3-state Potts model on the breathing pyrochlore lattice, with J₁, J₂, J₄ and J₄′

The infinite breathing pyrochlore lattice has sites (0,0,0), (2,2,0), (2,0,2), (0,2,2), repeated with periods (5,5,0), (5,0,5) and (0,5,5), with metric R² = x² + y² + z². Each site has one of 3 colours s, and H = Σ J δ(sᵢ, sⱼ), counting each pair once, with couplings labelled by symmetry class.

class | R² | example | pairs per site
1 | 8 | (0,0,0) to (2,2,0) | 3/2
2 | 18 | (−3,−3,0) to (0,0,0) | 3/2
4 | 50 | (0,0,0) to (−5,5,0) | 3
4′ | 50 | (0,0,0) to (5,5,0) | 3

Bound the ground-state energy per site, E₀, for (J₁, J₂, J₄, J₄′) = (20, 2, 2, −3), (−5, −2, 1, 1), (5, −2, 1, −1) and (8, 2, −1, 1).

With spatial averages P = ⟨δ(sᵢ, sⱼ)⟩, the energy per site is E = (3/2)J₁P₁ + (3/2)J₂P₂ + 3J₄P₄ + 3J₄′P₄′. An inequality that holds in every state of a small cluster can be averaged over all the cluster's symmetry images. That makes it a linear constraint on these moments in any configuration, periodic or not. Below, a, b, c, … are the values on a cluster's sites, in order, and brackets give the classes of their pairs. Each step adds a constraint that the last optimum violates, and minimizes E again. The steps were picked from a wider search, with the final certificate known.

For (20, 2, 2, −3), E = 30P₁ + 3P₂ + 6P₄ − 9P₄′. Term by term, E ≥ −9 at the moments (P₁, P₂, P₄, P₄′) = (0, 0, 0, 1).
On the equilateral triangle a (5,−5,0), b (0,0,0), c (5,0,5) [ab in class 4; ac, bc in 4′], weights 1, 1, −1 give ⟨Σ N²⟩ = 3 + 2P₄ − 4P₄′ ≥ 1, or L₁ = 1 + P₄ − 2P₄′ ≥ 0. Here N is the total weight of the sites of one colour, and 3 integers with a given sum have the least Σ N² when as equal as possible. It was −1 at the last optimum; now linear programming gives E ≥ −9/2 at (0, 0, 0, 1/2).
On the regular tetrahedron a (0,0,0), b (2,2,0), c (2,0,2), d (0,2,2) [all pairs in class 1], unit weights give ⟨Σ N²⟩ = 4 + 12P₁ ≥ 4+1+1, or L₂ = −1 + 6P₁ ≥ 0. It was −1; now E ≥ 1/2 at (1/6, 0, 0, 1/2).
On the regular tetrahedron a (0,−3,−3), b (−3,0,−3), c (−3,−3,0), d (0,0,0) [all pairs in class 2], unit weights give ⟨Σ N²⟩ = 4 + 12P₂ ≥ 4+1+1, or L₃ = −1 + 6P₂ ≥ 0. It was −1; now E ≥ 1 at (1/6, 1/6, 0, 1/2).
On the regular tetrahedron a (0,0,0), b (−5,5,0), c (−5,0,5), d (0,5,5) [ab, ac, bc in 4; ad, bd, cd in 4′], weights 1, 1, 1, −1 give ⟨Σ N²⟩ = 4 + 6P₄ − 6P₄′ ≥ 1+1, or L₄ = 1 + 3P₄ − 3P₄′ ≥ 0. It was −1/2; now E ≥ 3/2 at (1/6, 1/6, 1/3, 2/3).
The certificate is E − 3/2 = 3L₁ + 5L₂ + (1/2)L₃ + L₄, in which no term is negative. From above, a search of periodic cells suggests colour 1 at (2,5,−3), (−8,2,0), (−3,7,0), (2,0,2); colour 2 at (0,2,−8), (0,7,−3), (0,0,0), (−8,0,2), (−3,5,2), (0,5,5); otherwise colour 3, with periods (5,0,5), (5,10,−5), (−5,10,5) (16-site cell). Per cell 4 of 24, 4 of 24, 16 of 48 and 32 of 48 pairs are alike, which matches the optimum, so E₀ = 3/2.
Relative to the ordering energy (a uniformly random configuration’s energy minus this one’s), 10 − 3/2 = 17/2, the gap went 124%, 71%, 12%, 5.9%, 0, and dropping one constraint reopens it to 12% (L₁), 59% (L₂), 5.9% (L₃) or 5.9% (L₄). For general couplings the multipliers are −3J₄ − 3J₄′ on L₁, J₁/4 on L₂, J₂/4 on L₃ and 2J₄ + J₄′ on L₄. Varying J₄′ alone, the proof holds for −4 ≤ J₄′ ≤ −2. Below −4 the structure is beaten by colour 1 where y + z ≡ 4 mod 5; colour 2 for 0; otherwise colour 3 (4-site cell), with moments (1/6, 1/6, 1, 1). Above −2 it is beaten by colour 1 at (2,5,−3), (0,0,0), (−8,2,0), (−3,7,0), (−8,0,2); colour 2 at (0,−3,−3), (5,5,0), (0,10,0), (2,0,2), (0,2,2); otherwise colour 3, with periods (5,0,5), (5,10,−5), (−5,10,5) (16-site cell), with moments (1/6, 1/6, 1/4, 7/12).

For (−5, −2, 1, 1), E = −(15/2)P₁ − 3P₂ + 3P₄ + 3P₄′. With L₁ to L₄, E ≥ −21/2 at (1, 1, 0, 0).
On (−3,−3,0), (0,0,0), (2,2,0) [bc in 1; ab in 2; ac in 4′], weights 1, −1, 1 give ⟨Σ N²⟩ = 3 − 2P₁ − 2P₂ + 2P₄′ ≥ 1, or L₅ = 1 − P₁ − P₂ + P₄′ ≥ 0. It was −1; now E ≥ −15/2 at (1, 1/3, 0, 1/3).
On the parallelogram a (0,0,0), b (2,0,2), c (−3,5,2), d (−5,5,0) [ab, cd in 1; da in 4; bc in 4′], one of a = b, b = c, c = d, d ≠ a must fail. Their failure rates obey 2(1 − P₁) + (1 − P₄′) + (P₄) ≥ 1, or L₆ = 2 − 2P₁ + P₄ − P₄′ ≥ 0. It was −1/3; now E ≥ −29/4 at (17/18, 1/6, 0, 1/9).
On the sites of L₄, unit weights give ⟨Σ N²⟩ = 4 + 6P₄ + 6P₄′ ≥ 4+1+1, or L₇ = −1 + 3P₄ + 3P₄′ ≥ 0. It was −2/3; now E ≥ −7 at (1, 1/6, 1/6, 1/6).
The certificate is E + 7 = (1/8)L₃ + (15/4)L₅ + (15/8)L₆ + (3/8)L₇. Take colour 1 where x − z ≡ 0, 2, 13 mod 15; colour 2 for 8, 10, 12; otherwise colour 3 (12-site cell). Per cell 18 of 18, 3 of 18, 6 of 36 and 6 of 36 pairs are alike, which matches the optimum, so E₀ = −7.
Relative to the ordering energy, −3/2 + 7 = 11/2, the gap went 64%, 9.1%, 4.5%, 0, and dropping one constraint reopens it to 45% (L₅), 9.1% (L₆) or 4.5% (L₇). Dropping just L₃ costs nothing. The simpler choice of colour 1 where y + z ≡ 4 mod 5; colour 2 for 0; otherwise colour 3 (4-site cell) has moments (1/6, 1/6, 1, 1), so the certificate's nonzero terms are L₅ = 5/3, L₆ = 5/3 and L₇ = 5, and it lies (15/4)·(5/3) + (15/8)·(5/3) + (3/8)·5 = 45/4 above the lower bound.

For (5, −2, 1, −1), E = (15/2)P₁ − 3P₂ + 3P₄ − 3P₄′. With L₁ to L₇, E ≥ −11/4 at (1/6, 1, 0, 1/3).
On the sites of L₅, weights −1, 1, 1 give ⟨Σ N²⟩ = 3 + 2P₁ − 2P₂ − 2P₄′ ≥ 1, or L₈ = 1 + P₁ − P₂ − P₄′ ≥ 0. It was −1/6; now E ≥ −9/4 at (1/6, 5/6, 0, 1/3).
On a (−3,−3,0), b (0,0,0), c (−5,5,0), d (0,2,2), e (−3,5,2), f (−5,0,5), g (−3,2,5) [bd, ce, fg in 1; ab, de, dg, eg in 2; ad, af, be, bg, cd, cg, df, ef in a further class 3, with R² = 38; ag, bc, bf, cf in 4; ac, ae in a further class 6, with R² = 68], weights −1, 2, 1, 1, −1, 1, 1 give ⟨Σ N²⟩ = 10 + 4P₁ − 6P₂ + 8P₄ ≥ 4+1+1, or L₉ = 2 + 2P₁ − 3P₂ + 4P₄ ≥ 0. It was −1/6; now E ≥ −61/28 at (1/6, 17/21, 1/42, 5/14).
On a (−3,0,−3), b (−3,−3,0), c (0,0,0), d (−3,−5,2), e (2,0,2), with [ab] for δ(a, b), add these lines, whose means follow the arrows:
  2([bd] + [ce]) → 4P₁
  −([ab] + [ac] + [bc]) → −3P₂
  2[de] → 2P₄
  −2([ad] + [ae]) → −4P₄′
Over 3⁵ states the least sum is −3, so L₁₀ = 3 + 4P₁ − 3P₂ + 2P₄ − 4P₄′ ≥ 0. It was −1/7; now E ≥ −25/12 at (1/6, 7/9, 0, 1/3).
On a (0,−3,−3), b (5,2,−3), c (0,0,0), d (2,2,0), e (5,−3,2) [cd in 1; ac, bd in 2; ad, bc, ce, de in 3; ab, ae, be in 4], weights 1, 1, −1, −1, 1 give ⟨Σ N²⟩ = 5 + 2P₁ − 4P₂ + 6P₄ − 8P₃ ≥ 1, or 2 + P₁ − 2P₂ + 3P₄ − 4P₃ ≥ 0. On a (5,0,−5), b (0,5,−5), c (5,2,−3), d (0,0,0), e (2,2,0), f (5,5,0) [ac, de in 1; ce, cf, ef in 2; ae, bc, be, cd in 3; ab, ad, bd in 4; af, bf, df in 4′], weights 1, 1, 1, 1, 1, −1 give ⟨Σ N²⟩ = 6 + 4P₁ − 2P₂ + 6P₄ − 6P₄′ + 8P₃ ≥ 4+1+1, or 2P₁ − P₂ + 3P₄ − 3P₄′ + 4P₃ ≥ 0. Adding these two cancels P₃ and leaves L₁₁ = 2 + 3P₁ − 3P₂ + 6P₄ − 3P₄′ ≥ 0. It was −5/6; now E ≥ −7/4 at (1/6, 1, 1/6, 1/6).
The certificate is E + 7/4 = (3/4)L₂ + (3/2)L₈ + (1/2)L₁₁. Take colour 1 where x − z ≡ 0 mod 3; colour 2 for 2; otherwise colour 3 (12-site cell). Per cell 3 of 18, 18 of 18, 6 of 36 and 6 of 36 pairs are alike, which matches the optimum, so E₀ = −7/4.
Relative to the ordering energy, 3/2 + 7/4 = 13/4, the gap went 31%, 15%, 13%, 10%, 0, and dropping one constraint reopens it to 23% (L₂), 5.1% (L₈) or 10% (L₁₁). The simpler choice of colour 1 where y + z ≡ 4 mod 5; colour 2 for 0; otherwise colour 3 (4-site cell) has moments (1/6, 1/6, 1, 1), so the certificate's nonzero term is L₁₁ = 5, and it lies (1/2)·5 = 5/2 above the lower bound.

For (8, 2, −1, 1), E = 12P₁ + 3P₂ − 3P₄ + 3P₄′. With L₁ to L₁₁, E ≥ −1/2 at (1/6, 1/6, 1, 0).
On a (0,0,0), b (2,2,0), c (5,5,0), d (0,2,2), e (5,0,5) [ab, ad, bd in 1; bc in 2; be, cd, de in 3; ce in 4; ac, ae in 4′], weights 1, 1, 2, 1, −1 give ⟨Σ N²⟩ = 8 + 6P₁ + 4P₂ − 4P₄ + 2P₄′ ≥ 4+1+1, or L₁₂ = 1 + 3P₁ + 2P₂ − 2P₄ + P₄′ ≥ 0. It was −1/6; now E ≥ −1/4 at (1/6, 1/6, 11/12, 0).
On a (−5,0,−5), b (−3,2,−5), c (−3,0,−3), d (−5,2,−3), e (−5,−5,0), f (−3,−3,0), g (0,0,0), k (2,2,0), l (−3,−5,2), m (−5,−3,2), o (2,0,2), p (0,2,2), add:
  3([ac] + [bc] + [ef] + [fl] + [gk] + [go]) + 2([ab] + [cd] + [el] + [fm] + [gp] + [ko]) + [ad] + [bd] + [em] + [kp] + [lm] + [op] → 36P₁
  2([cf] + [cg] + [fg]) → 6P₂
  −([dm] + [dp] + [mp]) − 2([ae] + [bk] + [lo]) → −9P₄
  [ag] + [bf] + [cl] + [co] + [eg] + [fk] → 6P₄′
Over 3¹² states the least sum is 1, so L₁₃ = −1 + 36P₁ + 6P₂ − 9P₄ + 6P₄′ ≥ 0. It was −9/4; now E ≥ 1/2 at (1/6, 1/6, 2/3, 0).
On a (−3,0,−3), b (−3,−3,0), c (0,0,0), d (2,2,0), e (2,0,2) [cd, ce, de in 1; ab, ac, bc in 2; ad, be in 3; ae, bd in 4′], unit weights give ⟨Σ N²⟩ = 5 + 6P₁ + 6P₂ + 4P₄′ + 4P₃ ≥ 4+4+1, or −2 + 3P₁ + 3P₂ + 2P₄′ + 2P₃ ≥ 0. On a (5,−5,0), b (7,−3,0), c (0,0,0), d (2,2,0), e (2,0,2) [ab, cd, ce, de in 1; ae, be in 3; ac, bd in 4; ad, bc in a further class 5, with R² = 58], weights −1, −1, 1, 1, 1 give ⟨Σ N²⟩ = 5 + 8P₁ − 4P₄ − 4P₃ − 4P₅ ≥ 1, or 1 + 2P₁ − P₄ − P₃ − P₅ ≥ 0. On a (0,−3,−3), b (7,0,−3), c (7,−3,0), d (2,2,0), e (2,0,2) [de in 1; bc in 2; ad, ae, bd, ce in 3; be, cd in 4; ab, ac in 5], weights 1, 1, 1, −1, −1 give ⟨Σ N²⟩ = 5 + 2P₁ + 2P₂ − 4P₄ − 8P₃ + 4P₅ ≥ 1, or 2 + P₁ + P₂ − 2P₄ − 4P₃ + 2P₅ ≥ 0. Adding these three with weights 3, 2 and 1 cancels P₃ and P₅ and leaves −2 + 14P₁ + 10P₂ − 4P₄ + 6P₄′ ≥ 0, or L₁₄ = −1 + 7P₁ + 5P₂ − 2P₄ + 3P₄′ ≥ 0. It was −1/3; now E ≥ 13/22 at (1/6, 17/66, 8/11, 0).
On a (−3,−3,0), b (0,0,0), c (2,2,0), d (2,0,2), e (0,2,2) [bc, bd, be, cd, ce, de in 1; ab in 2; ad, ae in 3; ac in 4′], unit weights give ⟨Σ N²⟩ = 5 + 12P₁ + 2P₂ + 2P₄′ + 4P₃ ≥ 4+4+1, or −2 + 6P₁ + P₂ + P₄′ + 2P₃ ≥ 0. On a (5,−5,0), b (7,−3,0), c (0,0,0), d (2,2,0), e (2,0,2) [ab, cd, ce, de in 1; ae, be in 3; ac, bd in 4; ad, bc in 5], weights −1, −1, 1, 1, 1 give ⟨Σ N²⟩ = 5 + 8P₁ − 4P₄ − 4P₃ − 4P₅ ≥ 1, or 1 + 2P₁ − P₄ − P₃ − P₅ ≥ 0. On a (0,−3,−3), b (7,0,−3), c (7,−3,0), d (2,2,0), e (2,0,2) [de in 1; bc in 2; ad, ae, bd, ce in 3; be, cd in 4; ab, ac in 5], weights 1, 1, 1, −1, −1 give ⟨Σ N²⟩ = 5 + 2P₁ + 2P₂ − 4P₄ − 8P₃ + 4P₅ ≥ 1, or 2 + P₁ + P₂ − 2P₄ − 4P₃ + 2P₅ ≥ 0. Adding these three with weights 3, 2 and 1 cancels P₃ and P₅ and leaves L₁₅ = −2 + 23P₁ + 4P₂ − 4P₄ + 3P₄′ ≥ 0. It was −1/22; now E ≥ 16/27 at (14/81, 7/27, 61/81, 0).
On a cluster of 12 sites, optimized weights (not listed), checked on all 3¹² states, give L₁₆ = −1 + 144P₁ + 26P₂ − 41P₄ + 40P₄′ ≥ 0. It was −20/81; now E ≥ 102/169 at (88/507, 127/507, 129/169, 10/507).
The certificate is E − 102/169 = (3/338)L₁₃ + (3/13)L₁₄ + (27/169)L₁₅ + (15/338)L₁₆. Take colour 1 at (0,−3,−3), (−3,0,−3), (5,2,−3), (2,5,−3), (−3,−3,0), (0,0,0), (0,−8,2), (5,−3,2), (−8,0,2), (−3,5,2); colour 2 at (2,2,0), (−5,5,0), (−3,7,0), (0,2,2), (5,7,2), (0,−5,5), (−5,0,5), (7,2,5), (2,7,5), (0,−3,7), (5,2,7); otherwise colour 3, with periods (10,10,0), (10,0,10), (0,10,10) (32-site cell). Per cell 10 of 48, 19 of 48, 84 of 96 and 0 of 96 pairs are alike, and the moments are (5/24, 19/48, 7/8, 0), so 102/169 ≤ E₀ ≤ 17/16. The gap, (3/338)·1 + (3/13)·(11/16) + (27/169)·(7/8) + (15/338)·(41/12) = 1241/2704, comes from L₁₃ = 1, L₁₄ = 11/16, L₁₅ = 7/8 and L₁₆ = 41/12. The search did not close it.
Relative to the ordering energy, 5 − 17/16 = 63/16, the gap went 40%, 33%, 14%, 12%, 12%, 12%, and dropping one constraint widens it to 14% (L₁₄). Dropping another loses only 0.090% (L₁₃), 0.19% (L₁₅) or 0.28% (L₁₆) of that energy. The simpler choice of colour 1 at (5,2,−3), (0,0,0), (−8,2,0), (0,−8,2), (−3,2,5), (0,0,10); colour 2 at (0,−3,−3), (7,0,−3), (7,−3,0), (2,2,0), (2,0,2), (5,0,5), (0,5,5), (0,−3,7), (−3,0,7); otherwise colour 3, with periods (10,5,−5), (10,−5,5), (5,10,5) (24-site cell) has moments (1/6, 1/6, 5/12, 1/12), so the certificate's nonzero terms are L₁₃ = 11/4, L₁₄ = 5/12, L₁₅ = 13/12 and L₁₆ = 163/12, and it lies (3/338)·(11/4) + (3/13)·(5/12) + (27/169)·(13/12) + (15/338)·(163/12) = 303/338 above the lower bound.

The searches whose results were kept took 2 s.